Building the Kantorovich potential of four electrons on 9 sites of a Lieb lattice

A finite lattice model has four electrons, at most two per site. The sites are A (2,0), B (0,1), C (1,1), D (2,1), E (3,1), F (0,2), G (2,2), H (0,3), J (0,4):

      A
  B C D E
  F   G
  H
  J

The gate-screened pair energy 200(1/r − 1/√(r² + 16)) is rounded to w = 151, 94, 55, 46, 30, 27, 24, 18, 13, 11 at squared distances r² = 1, 2, 4, 5, 8, 9, 10, 13, 18, 20. A pair on one site has w = 450. The mean occupations are ρ = A 0.45, B 0.15, C 0.35, D 1.25, E 1.1, F 0.1, G 0.45, H 0.1, J 0.05. A plan is a mixture of configurations (lists of occupied sites) with these means, and V is the least mean repulsion of any plan. No quantum state with these occupations has less.

The pair energies are
    A   B   C   D   E   F   G   H   J
A 450  46  94 151  94  30  55  18  11
B     450 151  55  27 151  46  55  27
C         450 151  55  94  94  46  24
D             450 151  46 151  30  18
E                 450  24  94  18  13
F                     450  55 151  55
G                         450  46  30
H                             450 151
J                                 450

Given any potential u on the sites, call a configuration's repulsion minus its sum of u its net energy. If c is the lowest of the 414 net energies, averaging gives V ≥ c + Σ u_i ρ_i. Start from the Fermi–Amaldi potential, 3/4 of Σ_j w_ij ρ_j, rounded: u = A 423, B 212, C 397, D 701, E 597, F 180, G 428, H 134, J 83. The lowest is ADEG, with c = 696 − 423 − 701 − 597 − 428 = −1453, so V ≥ −1453 + 2122.2 = 669.2.

If every lowest configuration has at most k electrons in a set S, but ρ(S) > k, raising u on S by δ gains δ(ρ(S) − k), until a fuller configuration ties. Each step scans many sets for an S with a large gain. It lists the configurations that are lowest, then one that ties with them soonest and its present net energy. A site written twice counts double, and is raised by 2δ.
1. S = DE has ρ = 2.35 but gets 2 from ADEG. BDDE has 3 there, at 889 − 212 − 701 − 701 − 597 = −1322, so δ = 131. Now u = (423, 212, 397, 832, 728, 180, 428, 134, 83), c = −1715, V ≥ 715.05.
2. S = CEHJ has ρ = 1.6 but gets 1 from ADEG, BDDE. DDEH has 2 there, at 830 − 832 − 832 − 728 − 134 = −1696, so δ = 19. Now u = (423, 212, 416, 832, 747, 180, 428, 153, 102), c = −1734, V ≥ 726.45.
3. S = CFJ has ρ = 0.5 but gets none from ADEG, BDDE, DDEH. CDEE has 1 there, at 1013 − 416 − 832 − 747 − 747 = −1729, so δ = 5. Now u = (423, 212, 421, 832, 747, 185, 428, 153, 107), c = −1734, V ≥ 728.95.
4. S = ABCFHJ has ρ = 1.2 but gets 1 from ADEG, BDDE, CDEE, DDEH. ACDE has 2 there, at 696 − 423 − 421 − 832 − 747 = −1727, so δ = 7. Now u = (430, 219, 428, 832, 747, 192, 428, 160, 114), c = −1741, V ≥ 730.35.
5. S = FJ has ρ = 0.15 but gets none from ACDE, ADEG, BDDE, CDEE, DDEH. DDEF has 1 there, at 868 − 832 − 832 − 747 − 192 = −1735, so δ = 6. Now u = (430, 219, 428, 832, 747, 198, 428, 160, 120), c = −1741, V ≥ 731.25.
6. S = J has ρ = 0.05 but gets none from ACDE, ADEG, BDDE, CDEE, DDEF, DDEH. DDEJ has 1 there, at 801 − 832 − 832 − 747 − 120 = −1730, so δ = 11. Now u = (430, 219, 428, 832, 747, 198, 428, 160, 131), c = −1741, V ≥ 731.8.
7. S = BCFGHJ has ρ = 1.2 but gets 1 from ACDE, ADEG, BDDE, CDEE, DDEF, DDEH, DDEJ. CDEG has 2 there, at 696 − 428 − 832 − 747 − 428 = −1739, so δ = 2. Now u = (430, 221, 430, 832, 747, 200, 430, 162, 133), c = −1743, V ≥ 732.2.
8. S = ABBCEFFGHHJ has ρ = 3.1 but gets at most 3 from ACDE, ADEG, BDDE, CDEE, CDEG, DDEF, DDEH, DDEJ. CDEH has 4 there, at 451 − 430 − 832 − 747 − 162 = −1720, so δ = 23. Now u = (453, 267, 453, 832, 770, 246, 453, 208, 156), c = −1812, V ≥ 734.5.
9. S = J has ρ = 0.05 but gets none from ACDE, ADEG, BDDE, CDEE, CDEG, CDEH, DDEF, DDEH. CDEJ has 1 there, at 412 − 453 − 832 − 770 − 156 = −1799, so δ = 13. Now u = (453, 267, 453, 832, 770, 246, 453, 208, 169), c = −1812, V ≥ 735.15.

The lowest configurations can now be mixed into ρ, and such a plan attains the bound:
probability | configuration | repulsion | sum of u
0.4 | ADEG | 151 + 94 + 55 + 151 + 151 + 94 = 696 | 2508
0.15 | BDDE | 55 + 55 + 27 + 450 + 151 + 151 = 889 | 2701
0.1 | CDEE | 151 + 55 + 55 + 151 + 151 + 450 = 1013 | 2825
0.1 | CDEH | 151 + 55 + 46 + 151 + 30 + 18 = 451 | 2263
0.1 | DDEF | 450 + 151 + 46 + 151 + 46 + 24 = 868 | 2680
0.05 | ACDE | 94 + 151 + 94 + 151 + 55 + 151 = 696 | 2508
0.05 | CDEG | 151 + 55 + 94 + 151 + 151 + 94 = 696 | 2508
0.05 | CDEJ | 151 + 55 + 24 + 151 + 18 + 13 = 412 | 2224
Hence V = 0.4·696 + 0.15·889 + 0.1·1013 + 0.1·451 + 0.1·868 + 0.05·696 + 0.05·696 + 0.05·412 = 735.15, which is 679.67 below the mean field, ½Σ_ij w_ij ρ_i ρ_j ≈ 1414.82. Relative to that 679.67, the gap was 9.7% initially, 1.3% after step 2, 0.57% after step 5, 0.43% after step 7 and 0.096% after step 8.

An error in the potential leaves the bound valid, at this price:
change | a lowest configuration | change in c | change in Σ u_i ρ_i | loss
u_D + 5 | BDDE | −10 | 6.25 | 3.75
u_D − 5 | ACDE | 5 | −6.25 | 1.25
u_A + 5 | ACDE | −5 | 2.25 | 2.75
u_A − 5 | BDDE | 0 | −2.25 | 2.25
u_C + 5 | ACDE | −5 | 1.75 | 3.25
u_C − 5 | ADEG | 0 | −1.75 | 1.75
u_F + 5 | DDEF | −5 | 0.5 | 4.5
u_F − 5 | ACDE | 0 | −0.5 | 0.5